Ising model on the star lattice, with J₁, J₂, J₄ and Y

The infinite star lattice has sites (0,−5), (−5,0), (5,0), (3,1), (1,3), (0,5), repeated with periods (4,4) and (−4,8), with metric R² = x² + xy + y². Each site has a spin σ = ±1, and H = Σ J σᵢσⱼ + Σ Y σᵢσⱼσₖσₗ, counting each pair once, with couplings labelled by symmetry class. Y acts on every image of the 4-site cluster (4,−1), (5,0), (3,1), (1,3) (1 per site).

class | R² | example | pairs per site
1 | 3 | (5,0) to (3,1) | 1
2 | 4 | (3,1) to (1,3) | 1/2
4 | 25 | (5,0) to (0,5) | 1

Bound the ground-state energy per site, E₀, for (J₁, J₂, J₄, Y) = (4, −3, 3, −1), (12, 11, −11, 3), (4, 1, 1, −1) and (5, −3, −4, 1).

With spatial averages C = ⟨σᵢσⱼ⟩ and U = ⟨σᵢσⱼσₖσₗ⟩, the energy per site is E = J₁C₁ + (1/2)J₂C₂ + J₄C₄ + YU. An inequality that holds in every state of a small cluster can be averaged over all the cluster's symmetry images. That makes it a linear constraint on these moments in any configuration, periodic or not. Below, a, b, c, … are the values on a cluster's sites, in order, and brackets give the classes of their pairs. Each step adds a constraint that the last optimum violates, and minimizes E again. The steps were picked from a wider search, with the final certificate known.

For (4, −3, 3, −1), E = 4C₁ − (3/2)C₂ + 3C₄ − U. Term by term, E ≥ −19/2 at the moments (C₁, C₂, C₄, U) = (−1, 1, −1, 1).
On the equilateral triangle a (4,−1), b (5,0), c (3,1) [all pairs in class 1], ⟨(a+b+c)²⟩ = 3 + 6C₁ ≥ 1, as the sum is odd, so L₁ = 1 + 3C₁ ≥ 0. It was −2 at the last optimum; now linear programming gives E ≥ −41/6 at (−1/3, 1, −1, 1).
On the 4-site cluster a (1,3), b (3,1), c (5,0), d (0,5) [bc, da in class 1; ab in 2; cd in 4], one of a = b, b ≠ c, c ≠ d, d ≠ a must fail. Their failure rates obey (1 − C₂)/2 + 2(1 + C₁)/2 + (1 + C₄)/2 ≥ 1, or L₂ = 2 + 2C₁ − C₂ + C₄ ≥ 0. It was −2/3; now E ≥ −35/6 at (−1/3, 1/3, −1, 1).
On a (4,−1), b (5,0), c (3,1), d (1,3), add these lines, whose means follow the arrows:
  ab → C₁
  −cd → −C₂
  −abcd → −U
Over 2⁴ states the least sum is −1, so L₃ = 1 + C₁ − C₂ − U ≥ 0. It was −2/3; now E ≥ −31/6 at (−1/3, 1/3, −1, 1/3).
On a (4,−1), b (5,0), c (3,1), d (1,3), e (0,5), add:
  2bc + ab + ac + de → 5C₁
  −cd → −C₂
  2be → 2C₄
  ce − ad → 0, in a further class 3, with R² = 13
  −abcd → −U
Over 2⁵ states the least sum is −3, so L₄ = 3 + 5C₁ − C₂ + 2C₄ − U ≥ 0. It was −4/3; now E ≥ −9/2 at (0, 1, −1, 0).
On a (1,−4), b (−4,1), c (3,1), d (−4,3), e (1,3), add:
  −ce − 2bd → −3C₂
  2de + ab → 3C₄
  ac − be → 0, in a further class 7, with R² = 39
Over 2⁵ states the least sum is −4, so L₅ = 4 − 3C₂ + 3C₄ ≥ 0. It was −2; now E ≥ −25/6 at (0, 1/3, −1, 2/3).
The certificate is E + 25/6 = (1/4)L₃ + (3/4)L₄ + (1/6)L₅ + (1 + C₄), in which no term is negative. From above, a search of periodic cells suggests σ = −1 only at (0,−19), (0,−17), (4,−13), (5,−12), (5,−5), (1,−4), (−1,−3), (−3,−1), (4,−1), (−17,0), (−5,0), (17,0), (19,0), (−9,1), (3,1), (15,1), (−11,3), (1,3), (−13,4), (−12,5), (0,5), (−12,7), (0,17), (1,20), with periods (8,8), (24,−24) (48-site cell). Per cell 24 of 48, 8 of 24 and 48 of 48 pairs are antiparallel, which matches the optimum, so E₀ = −25/6.
Relative to the ordering energy (a uniformly random configuration’s energy minus this one’s), 25/6, the gap went 128%, 64%, 40%, 24%, 8.0%, 0, and dropping one constraint reopens it to 1.6% (L₃), 24% (L₄) or 8.0% (L₅). As C₁ = −(1/4)L₃ + (1/4)L₄ − (1/2)(1 + C₄), any configuration within ε of E₀ has −ε ≤ C₁ ≤ (1/3)ε.

For (12, 11, −11, 3), E = 12C₁ + (11/2)C₂ − 11C₄ + 3U. With L₁ to L₅, E ≥ −47/2 at (−1/3, −1, 1, −1).
On a (5,0), b (0,5), c (1,3), d (3,1) [bc, da in 1; cd in 2; ab in 4], one of a = b, b ≠ c, c ≠ d, d ≠ a must fail. Their failure rates obey (1 − C₄)/2 + 2(1 + C₁)/2 + (1 + C₂)/2 ≥ 1, or L₆ = 2 + 2C₁ + C₂ − C₄ ≥ 0. It was −2/3; now E ≥ −119/6 at (−1/3, −1/3, 1, −1).
On the sites of L₃, add:
  ab → C₁
  cd → C₂
  abcd → U
Over 2⁴ states the least sum is −1, so L₇ = 1 + C₁ + C₂ + U ≥ 0. It was −2/3; now E ≥ −107/6 at (−1/3, −1/3, 1, −1/3).
On the sites of L₄, add:
  2bc + ab + ac + de → 5C₁
  cd → C₂
  −2be → −2C₄
  ad − ce → 0, in class 3
  abcd → U
Over 2⁵ states the least sum is −3, so L₈ = 3 + 5C₁ + C₂ − 2C₄ + U ≥ 0. It was −4/3; now E ≥ −33/2 at (0, −1, 1, 0).
On the sites of L₅, add:
  2bd + ce → 3C₂
  −ab − 2de → −3C₄
  ac − be → 0, in class 7
Over 2⁵ states the least sum is −4, so L₉ = 4 + 3C₂ − 3C₄ ≥ 0. It was −2; now E ≥ −89/6 at (0, −1/3, 1, −2/3).
The certificate is E + 89/6 = (3/4)L₇ + (9/4)L₈ + (5/6)L₉ + 4(1 − C₄). Take σ = −1 only at (1,−21), (4,−13), (1,−9), (0,−5), (5,−5), (1,−4), (−1,−3), (4,−3), (4,−1), (−17,0), (−5,0), (5,0), (7,0), (17,0), (−9,1), (−4,1), (−4,3), (1,3), (−1,4), (−17,5), (−12,5), (−5,5), (0,5), (1,8), with periods (8,8), (24,−24) (48-site cell). Per cell 24 of 48, 16 of 24 and 0 of 48 pairs are antiparallel, which matches the optimum, so E₀ = −89/6.
Relative to the ordering energy, 89/6, the gap went 58%, 34%, 20%, 11%, 0, and dropping one constraint reopens it to 1.3% (L₇), 20% (L₈) or 11% (L₉). For general couplings the multipliers are (5Y − J₁)/4 on L₇, (J₁ − Y)/4 on L₈, (J₂ − 2Y)/6 on L₉ and (3Y − J₁ − J₂ − 2J₄)/2 on (1 − C₄). Varying J₂ alone, the proof holds for 6 ≤ J₂ ≤ 19. Below 6 the structure is beaten by σ = −1 only at (−1,−3), (4,−3), (7,0), (−4,3), (1,3), (1,8), with periods (8,8), (−8,16) (24-site cell), with moments (0, 0, 1, −1). Above 19 it is beaten by σ = −1 only where x − y ≡ 1, 2 mod 6 (6-site cell), with moments (−1/3, −1, 1/3, 1/3).

For (4, 1, 1, −1), E = 4C₁ + (1/2)C₂ + C₄ − U. With L₁ to L₉, E ≥ −7/2 at (−1/3, −1, −2/3, 1).
On the sites of L₃, add:
  −ab → −C₁
  cd → C₂
  −abcd → −U
Over 2⁴ states the least sum is −1, so L₁₀ = 1 − C₁ + C₂ − U ≥ 0. It was −2/3; now E ≥ −19/6 at (−1/3, −1, −1, 1/3).
The certificate is E + 19/6 = (7/6)L₁ + (1/4)L₄ + (3/4)L₁₀ + (1/2)(1 + C₄). Take σ = −1 only at (3,−4), (−1,−3), (4,−1), (7,0), (−4,1), (1,3), (−3,4), (0,5), (5,7), with periods (12,0), (0,12) (18-site cell). Per cell 12 of 18, 9 of 9 and 18 of 18 pairs are antiparallel, which matches the optimum, so E₀ = −19/6.
Relative to the ordering energy, 19/6, the gap went 11%, 0, and dropping one constraint reopens it to 17% (L₁), 11% (L₄) or 11% (L₁₀). The simpler choice of σ = −1 only where x − y ≡ 1, 2 mod 6 (6-site cell) has moments (−1/3, −1, 1/3, 1/3), so the certificate's nonzero terms are L₄ = 8/3 and 1 + C₄ = 4/3, and it lies (1/4)·(8/3) + (1/2)·(4/3) = 4/3 above the lower bound.

For (5, −3, −4, 1), E = 5C₁ − (3/2)C₂ − 4C₄ + U. With L₁ to L₁₀, E ≥ −15/2 at (−1/3, 1, 1, −1/3).
The certificate is E + 15/2 = L₈ + (5/2)(1 − C₂) + 2(1 − C₄). Take σ = +1 only where x ≡ 0, 5, 7 mod 12 (18-site cell). Per cell 12 of 18, 0 of 9 and 0 of 18 pairs are antiparallel, which matches the optimum, so E₀ = −15/2.
Relative to the ordering energy, 15/2, dropping one constraint reopens the gap to 8.9% (L₈). For general couplings the multipliers are (J₁ − 5Y)/3 on L₁, Y on L₈, (2Y − J₂)/2 on (1 − C₂) and −J₄ − 2Y on (1 − C₄). Varying Y alone, the proof holds for 0 ≤ Y ≤ 1.

The searches whose results were kept took 0.6 s.